Testing whether energies add for a quartic-plus-sextic potential in three dimensions

(a) A particle in three dimensions has H = −∇² + V with V = r⁶/4 − r⁴ (ħ²/2m = 1). E₀ is its lowest energy with angular momentum ℓ = 1. Writing ψ = rYf(r), with Y a spherical harmonic, makes f a radial function in 5 dimensions, with ∇²f = f″ + 4f′/r and weight r⁴. Let e₁ and e₂ be the corresponding energies with V replaced by V₁ = r⁶/8 − r⁴ and by V₂ = r⁶/8. Prove or refute the claim E₀ ≥ e₁ + e₂.
(b) As in (a), with V = 4r⁶ − r⁴, V₁ = 2r⁶ − r⁴ and V₂ = 2r⁶.
(c) As in (a), with V = 9r⁶ − r⁴, V₁ = 9r⁶/2 − r⁴ and V₂ = 9r⁶/2.

Bounds are rounded outwards (lower ones down, upper ones up). Percentages and bounds on e₁ + e₂ come from the rounded numbers as printed.

(a) Adding the two Hamiltonians counts the kinetic energy twice, so the claim is not automatic. For real W(r), integrating ‖f′ + Wf‖² by parts gives H = A†A + U, with A = d/dr + W and U = V + div W − W², where div W = W′ + 4W/r (it is enough to treat f that vanish near r = 0). As A†A ≥ 0, H ≥ inf U, and a number lies under U if the difference can be written with no negative term.

For V₁. Take f = φ = r⁷ e^(−r²), so that f′/φ = 7/r − 2r. Averaging over the normalized φ², ⟨rⁿ⁺²⟩/⟨rⁿ⟩ = (n + 19)/4, so ⟨1/r²⟩ = 4/17, ⟨r²⟩ = 19/4, ⟨r⁴⟩ = 399/16 and ⟨r⁶⟩ = 9177/64. Then
  kinetic = ⟨4r² − 28 + 49/r²⟩ = 19 − 28 + 196/17 = 43/17
  potential = ⟨r⁶/8 − r⁴⟩ = 9177/512 − 399/16 = −3591/512
and e₁ ≤ 43/17 − 3591/512 = −39031/8704 < −4.48.

For V₂. The state f = e^(−ar²/2) has ⟨rⁿ⁺²⟩/⟨rⁿ⟩ = (n + 5)/(2a), and kinetic energy 5a/2. So ⟨H⟩ = 5a/2 + 315/(64a³), which has a minimum near a = 1.56, and a = 3/2 gives e₂ ≤ 15/4 + 35/24 = 125/24 < 5.21.

For V. With W = br³ + a/r, U = (1/4 − b²)r⁶ − r⁴ + (7b − 2ab)r² + (3a − a²)/r², and inf U is largest near a = 0.123 and b = 0.340. For W = r³/3 + 1/(6r),
  div W = 7r²/3 + 1/(2r²) and W² = r⁶/9 + r²/9 + 1/(36r²)
  U = 5r⁶/36 − r⁴ + 20r²/9 + 17/(36r²)
  r²(U − 3/2) = 5r⁸/36 − r⁶ + 20r⁴/9 − 3r²/2 + 17/36 = (5/36)(r⁴ − 18r²/5 + 3/2)² + r⁴/180 + 23/144 ≥ 0
so E₀ ≥ 3/2 = 1.5.

So e₁ + e₂ ≤ 0.73 < 1.50 ≤ E₀, and the claim is true here. Numerically (uncertified) e₁ ≈ −4.779, e₂ ≈ 5.034 and E₀ ≈ 1.866, so the sum is off by 38% of the height above the bottom of the well (4.24).

(b) For V₁. With W = ar, U = 2r⁶ − r⁴ − a²r² + 5a, and inf U is largest near a = 2.26. For W = 2r,
  div W = 10 and W² = 4r²
  U = 2r⁶ − r⁴ − 4r² + 10
  U − 7 = 2r⁶ − r⁴ − 4r² + 3 = (r² − 1)²(2r² + 3) ≥ 0
so e₁ ≥ 7.

For V₂. With W = ar, U = 2r⁶ − a²r² + 5a, and inf U is largest near a = 2.48. For W = 2r,
  div W = 10 and W² = 4r²
  U = 2r⁶ − 4r² + 10
  U − 31/4 = 2r⁶ − 4r² + 9/4 = 2r²(r² − 1)² + 4(r² − 3/4)² ≥ 0
so e₂ ≥ 31/4 = 7.75.

For V. The state f = e^(−ar²/2) has ⟨rⁿ⁺²⟩/⟨rⁿ⟩ = (n + 5)/(2a), and kinetic energy 5a/2. So ⟨H⟩ = 5a/2 + 315/(2a³) − 35/(4a²), which has a minimum near a = 3.58, and a = 4 gives E₀ ≤ 10 + 315/128 − 35/64 = 1525/128 < 11.92.

So E₀ ≤ 11.92 < 14.75 ≤ e₁ + e₂, and the claim is false. Numerically (uncertified) e₁ ≈ 9.057, e₂ ≈ 10.067 and E₀ ≈ 11.278, so the sum is off by 69% of the height above the bottom of the well (11.3).

(c) For V₁. With W = ar, U = 9r⁶/2 − r⁴ − a²r² + 5a, and inf U is largest near a = 2.89. For W = 3r,
  div W = 15 and W² = 9r²
  U = 9r⁶/2 − r⁴ − 9r² + 15
  U − 37/4 = 9r⁶/2 − r⁴ − 9r² + 23/4 = (9/2)r²(r² − 1)² + 8(r² − 27/32)² + 7/128 ≥ 0
so e₁ ≥ 37/4 = 9.25.

For V₂. With W = ar, U = 9r⁶/2 − a²r² + 5a, and inf U is largest near a = 3.03. For W = 3r,
  div W = 15 and W² = 9r²
  U = 9r⁶/2 − 9r² + 15
  U − 955/96 = 9r⁶/2 − 9r² + 485/96 = (r² − 5/6)²(9r²/2 + 291/40) + 9r⁴/40 ≥ 0
so e₂ ≥ 955/96 > 9.94.

For V. The state f = e^(−ar²/2) has ⟨rⁿ⁺²⟩/⟨rⁿ⟩ = (n + 5)/(2a), and kinetic energy 5a/2. So ⟨H⟩ = 5a/2 + 2835/(8a³) − 35/(4a²), which has a minimum near a = 4.46, and a = 5 gives E₀ ≤ 25/2 + 567/200 − 7/20 = 2997/200 < 14.99.

So E₀ ≤ 14.99 < 19.19 ≤ e₁ + e₂, and the claim is false. Numerically (uncertified) e₁ ≈ 11.677, e₂ ≈ 12.330 and E₀ ≈ 14.208, so the sum is off by 69% of the height above the bottom of the well (14.2).